Anharmonic zero-point energy of FBCl⁺

In dimensionless normal coordinates q ∈ ℝ⁴, without rotational and Coriolis terms, model FBCl⁺ by H = Σωᵢ(pᵢ² + qᵢ²)/2 + V₃ + V₄ + 0.3Σqᵢ⁶, with pᵢ = −i∂ᵢ. In cm⁻¹, ω₁ = 1804 (B–F stretch), ω₂ = 735 (B–Cl stretch), ω₃ = 395 (bend) and ω₄ = 395 (bend), and

V₃ = −57q₁³ − 131q₁²q₂ + 26q₁q₂² + 83(q₁q₃² + q₁q₄²) − 23q₂³ + 62(q₂q₃² + q₂q₄²),
V₄ = 6.1q₁⁴ + 8.7q₁²q₂² − 28(q₁²q₃² + q₁²q₄²) + 0.95q₂⁴ − 6.6(q₂²q₃² + q₂²q₄²) + 4.9(q₃⁴ + q₄⁴) + 9.9q₃²q₄².

These are the leading terms, rounded, of a fit to B3LYP/def2-TZVPP gradients, and the sextic wall is added by hand. Bound the lowest eigenvalue E. All claims are about this model, not about experiment.

Bounds, including any figure marked "at least", are rounded outwards (lower ones down, upper ones up), and the threshold for t is rounded up. Widths and percentages come from the printed numbers.

The wall is needed. Without it, the potential along q = t(0, −1, 1, 0) is 565t² − 39t³ − 0.75t⁴, negative beyond t = 11.9, so a wave packet moved out there has arbitrarily low energy.

The harmonic ground state has energy 1664.5, plus ¾(6.1 + 0.95 + 9.8) + ¼(8.7 − 56 − 13.2 + 9.9) = −0.0125 from V₄ and 2.25 from the wall. So E ≤ 1666.7375. At second order, V₃'s mean slopes lower this by 10.5²/3608 + 38²/1470 = 1.013, and its three-quantum states by 4.258 (0.988 from q₁²q₂). The result, 1661.467, is no bound.

For polynomials Wᵢ(q), ‖(∂ᵢ + Wᵢ)ψ‖² ≥ 0 says that pᵢ² ≥ ∂ᵢWᵢ − Wᵢ². So E ≥ L if the potential plus Σωᵢ(∂ᵢWᵢ − Wᵢ²)/2 − L is a sum of squares. A semidefinite program finds W and Gram matrices of sizes 16, 8, 8 and 3, which are then made exact and checked. The slack is the distance from L to the best upper bound, 1661.35, relative to the 5.39 by which the harmonic state lies above that.

terms in Wᵢ | coefficients | L | slack | time
linear | 8 | 1077.9 | 10800% | 100 ms
linear, and qᵢ², qᵢ³ | 14 | 1491.8 | 3150% | 100 ms
any quadratic (without qᵢ³) | 22 | 1474.6 | 3460% | 200 ms
cubic in qᵢ and one other mode | 42 | 1660.1 | 23% | 100 ms
any cubic | 48 | 1660.2 | 21% | 200 ms

Ritz's method gives E ≤ 1665.67 with up to 2 quanta (15 states), 1661.38 with up to 4 quanta (70 states), 1661.36 with up to 6 quanta (210 states) and 1661.35 with up to 14 quanta (3060 states).

The last certificate's largest terms are

W₁ ≈ 0.9969q₁ − 0.0625q₁q₂ + 0.0316q₃² + 0.0316q₄² − 0.0314q₁²
W₂ ≈ 1.0032q₂ − 0.0652 + 0.0409q₃² + 0.0409q₄² − 0.0308q₂²
W₃ ≈ 0.9979q₃ + 0.0789q₂q₃ + 0.0683q₁q₃ − 0.0267q₁²q₃ + 0.0105q₃³
W₄ ≈ 0.9979q₄ + 0.0789q₂q₄ + 0.0683q₁q₄ − 0.0267q₁²q₄ + 0.0105q₄³

To first order, −131q₁²q₂ calls for 2·(−131)/4343 = −0.060 as the coefficient of q₁q₂ in W₁; the optimum has −0.063. The dual program is a relaxation: it minimizes the energy over moments of q that obey just these inequalities. The next table gives the fall in L when one Wᵢ alone is kept linear, and uncertified moments for linear W / cubic W / the best Ritz state.

mode | loss | ⟨q⟩ | ⟨q²⟩ | ⟨q⁴⟩
1 (1804) | 190 | −0.108 / −0.006 / −0.006 | 0.808 / 0.507 / 0.506 | 17.93 / 0.77 / 0.77
2 (735) | 20 | 0.008 / 0.052 / 0.052 | 0.607 / 0.509 / 0.507 | 9.04 / 0.77 / 0.77
3 (395) | 1.5 | 0 | 0.924 / 0.500 / 0.498 | 20.76 / 0.76 / 0.74
4 (395) | 1.5 | 0 | 0.924 / 0.500 / 0.498 | 20.76 / 0.76 / 0.74

Of the first row's slack, the second row (one-mode terms) removes 71%, and the fourth (those and pairs of modes) 99.79%. For this model of FBCl⁺, 1660.2 ≤ E ≤ 1661.35, a width of 0.069% of E. The harmonic value 1664.5 is too high by at least 3.1, and the second-order one is too high by at least 0.11. With the wall raised from 0.3, the same methods give [1663.0, 1665.8] (width 2.8) at 0.9 and [1672.1, 1679.8] (width 7.7) at 3.

Gaps and ratios use the printed bounds unless stated. Intermediate decimals and uncertified values are each rounded from full precision. The final lower bound is the row 'any cubic', and needs its whole certificate, not just the terms printed.